Glauber dynamics of the Ising antiferromagnet in a field on the kagome lattice

Every site of the kagome lattice (each site has 4 neighbours) has a spin + or −. A configuration's weight has a factor 2/3 per bond with equal spins and 5 per +. At rate 1 each site is redrawn given the rest. Bound the generator's least nonzero decay rate Δ, for all large periodic systems whose sides are multiples of 6 cells.

All bounds and ranges are rounded outwards (lower limits down, upper ones up). The percentage width comes from the printed bounds.

Dobrushin's bound. A one-site difference between two coupled copies heals at rate 1. It spreads to a neighbour no faster than its influence, the total variation by which it changes that neighbour's law. So Δ ≥ 1 − Σ influence. Throughout, outside neighbours are treated as independent, even if shared or adjacent, which only adds cases. A site's law, as one neighbour (the partner) changes, with one row for each value of its odds:
other neighbours | odds +:− without the partner | P(+) if the partner is +, − | influence
+++ | 40:27 | 80/161, 20/29 | 900/4669
++− | 10:3 | 20/29, 5/6 | 25/174
+−− | 15:2 | 5/6, 45/49 | 25/294
−−− | 135:8 | 45/49, 405/421 | 900/20629
With the largest influences rounded up, 1 − (4·0.1928) gives Δ ≥ 0.2288.

Pairs. Minus the generator is a sum H of projectors hₓ = 1 − (conditional average over site x), which commute unless adjacent, so H² ≥ H + Σ{h,h′} over bonds. Also {h,h′} ≥ −c(h + h′), with c the two sites' maximal correlation given the rest. The largest distinct values:
their odds without each other | joint weights | c²
40:27, 40:27 | [[1600,1620], [1620,729]] | 1458000²/(3220·2349·3220·2349) = 0.03716
So the largest c equals the largest influence, and this gains nothing on Dobrushin.

The coefficient of h may depend on the other sites, which h leaves alone. An exact check shows {h,h′} + ah + a′h′ ≥ 0 with these a, listed by the site's odds without its partner, for partner +, −:
40:27 → 0.16, 0.26; 135:8 → 0.04, 0.16; 10:3 → 0.13, 0.24; 15:2 → 0.08, 0.2
Over its bonds, a site's a add up to 4·0.16 = 0.64 amid ++++; 0.26 + 3·0.13 = 0.65 amid +++−; 2·0.24 + 2·0.08 = 0.64 amid ++−−; 0.04 + 3·0.2 = 0.64 amid +−−−; 4·0.16 = 0.64 amid −−−−. The largest possible sum is 0.65, so Δ ≥ 0.35.

Clusters. A semidefinite program shares the products in H² among the bonds and the connected sets of k sites, so that each set's Σb{h,h′} + Σah is ≥ 0 for every boundary. Then Δ ≥ 1 − Σa, summed over the sets that contain a site.
k | shapes | boundary cases | Δ ≥ (each a constant) | Δ ≥ (each a depends on the neighbours) | unknowns in the latter | seconds
2 | 1 | 10 | 0.2289 | 0.381 | 8 | 0.02
3 | 2 | 50 | 0.622 | 0.658 | 37 | 0.07
4 | 2 | 136 | 0.626 | 0.662 | 68 | 0.8
5 | 4 | 517 | 0.644 | 0.674 | 154 | 25
Without the positive products of non-neighbours, k = 5 gives 0.667.

Upper bound. Δ ≤ ⟨H²⟩/⟨H⟩ for any test function. Take Σεₓuₓ, with u = 1, −1 on +, − and ε having phases in multiples of π/3 whose differences have mean cosine −1/2 (averaging over the pattern's symmetric images gives every such bond that mean). With dₓ = hₓuₓ, the ratio is 1 + 2Σ_bonds Re(ε*ε′)⟨dd′⟩/Σ_sites |ε|²⟨d²⟩. Each average lies between its extremes over all boundary conditions of a surrounding patch:
patch | ⟨d²⟩ | ⟨dd′⟩ | Δ ≤
7 sites (0.01 s) | 0.692 to 0.888 | 0.096 to 0.153 | 0.784
10 sites (0.01 s) | 0.703 to 0.845 | 0.099 to 0.14 | 0.766
14 sites (0.02 s) | 0.724 to 0.788 | 0.102 to 0.128 | 0.742
20 sites (0.3 s) | 0.745 to 0.78 | 0.107 to 0.119 | 0.726
Per cell, the last is 1 + (−6·0.107)/(3·0.78). So 0.674 ≤ Δ ≤ 0.726, a width of 7.2% of the upper bound.